Quantum Max Cut on a 3-regular graph with 10 vertices and 15 edges, with weights

On 10 qubits, hᵢⱼ = (1 − SWAPᵢⱼ)/2 projects on a singlet. Bound the top eigenvalue λ of Σ w hᵢⱼ over the 15 edges:
w = 3 on 4–5
w = 2 on 1–2, 1–3, 8–9, 8–10
w = 1 on 1–7, 2–3, 2–10, 3–4, 4–6, 5–6, 5–9, 6–7, 7–8, 9–10

Bounds are rounded outwards (lower ones down, upper ones up). Percentages come from the printed bounds, and the share of λ that the matching achieves is rounded down.

Any state's score bounds λ from below. A maximum cut, {1,4,7,9,10} | {2,3,5,6,8}, misses 1–7, 2–3, 5–6, 9–10, and scores 17/2 as a product state. Singlets on the matching 1–3, 2–10, 4–5, 6–7, 8–9 leave 1/4 on the other edges, and score 9 + 12/4 = 12.

From above, a star of d edges has Σh ≤ (d+1)/2, so the positive parts of 2⟨h⟩ − 1 form a fractional matching. Its dual, yᵢ + yⱼ ≥ w with y = 2 on {4}, 3/2 on {1,8}, 1 on {5,7} and 1/2 on {2,3,9,10} (0 elsewhere), gives λ ≤ (21 + 9)/2 = 15.

Squares of Hermitian operators are nonnegative, and expand by h² = h and {hᵢⱼ, hᵢₖ} = (hᵢⱼ + hᵢₖ − hⱼₖ)/2. Images are under (1 8)(2 10)(3 9)(4 5).
  (7 − 3h₁,₂ − 5h₁,₃ − 2h₁,₇)² = 49 − 22.5h₁,₂ − 32.5h₁,₃ − 16h₁,₇ − 7.5h₂,₃ − 3h₂,₇ − 5h₃,₇, weight 6, 2 images
  (4 − 2h₁,₂ − 3h₂,₁₀)² = 16 − 9h₁,₂ − 12h₂,₁₀ − 3h₁,₁₀, weight 7, 2 images
  (7 − 4h₃,₄ − 5h₄,₅ − h₄,₆)² = 49 − 28h₃,₄ − 32.5h₄,₅ − 8.5h₄,₆ − 10h₃,₅ − 2h₃,₆ − 2.5h₅,₆, weight 6, 2 images
  (4 − (h₁,₇ + h₇,₈) − 3h₆,₇)² = 16 − 5(h₁,₇ + h₇,₈) − 12h₆,₇ − 1.5(h₁,₆ + h₆,₈) − 0.5h₁,₈, weight 14
  (3 − 2(h₁,₂ + h₁,₃ + h₂,₃))² = 9 − 6(h₁,₂ + h₁,₃ + h₂,₃), weight 23, 2 images
  (3 − 2(h₄,₅ + h₄,₆ + h₅,₆))² = 9 − 6(h₄,₅ + h₄,₆ + h₅,₆), weight 17
The weighted sum is ≥ 0, with constant 2×6×49 + 2×7×16 + 2×6×49 + 14×16 + 2×23×9 + 17×9 = 2191. Dropping non-edges, each coefficient of −h should reach 168w:
  1–2, 8–10: 6×22.5 + 7×9 + 23×6 = 336
  1–3, 8–9: 6×32.5 + 23×6 = 333, short by 3 each
  1–7, 7–8: 6×16 + 14×5 = 166, short by 2 each
  2–3, 9–10: 6×7.5 + 23×6 = 183
  2–10: 2×7×12 = 168
  3–4, 5–9: 6×28 = 168
  4–5: 2×6×32.5 + 17×6 = 492, short by 12
  4–6, 5–6: 6×8.5 + 6×2.5 + 17×6 = 168
  6–7: 14×12 = 168
Since h ≤ 1, λ ≤ (2191 + 22)/168 < 13.1727.

Diagonalization certifies 12.48977 ≤ λ ≤ 12.48978. Measured from the lower end, the stars are 20% off and these squares 5.5%. At level k of a hierarchy, a semidefinite program finds the best sum of squares of degree-k polynomials in Paulis or swaps:
  Pauli level 1 (25 moments): λ ≤ 15.4954, 24% off
  swap level 1 (351 moments): λ ≤ 12.5987, 0.87% off
  Pauli level 2 (351 moments, 0.1 s): λ ≤ 12.5089, 0.15% off
  swap level 1 plus products of two edges (1216 moments, 1 s): λ ≤ 12.48978, <0.001% off

Uncertified ⟨h⟩ at swap level 1 (in brackets, the top eigenstate), for one edge of each symmetry class: 0.57 (0.55) on 1–2, 0.84 (0.87) on 1–3, 0.41 (0.36) on 1–7, 0.08 (0.06) on 2–3, 0.83 (0.84) on 2–10, 0.48 (0.40) on 3–4, 0.91 (0.95) on 4–5, 0.28 (0.26) on 4–6, 0.93 (0.96) on 6–7.

Total spin 5 scores 0. For each lower total spin S, the top eigenvalue, and its bound from swap level 1 with ⟨hS²⟩ = S(S+1)⟨h⟩ imposed:
  S = 4, irrep [9,1], dimension 10 − 1 = 9: x/2 ≈ 4.161, where x⁴ − 22x³ + 167x² − 489x + 387 = 0; bound 4.178
  S = 3, irrep [8,2], dimension 45 − 10 = 35: 7.729; bound 8.066
  S = 2, irrep [7,3], dimension 120 − 45 = 75: 11.062; bound 11.170
  S = 1, irrep [6,4], dimension 210 − 120 = 90: 11.930; bound 12.233
  S = 0, irrep [5,5], dimension 252 − 210 = 42: 12.490; bound 12.584
Only S = 0 has a bound reaching λ.

By the printed squares alone, the matching achieves 12/13.1727 ≥ 91.0% of λ.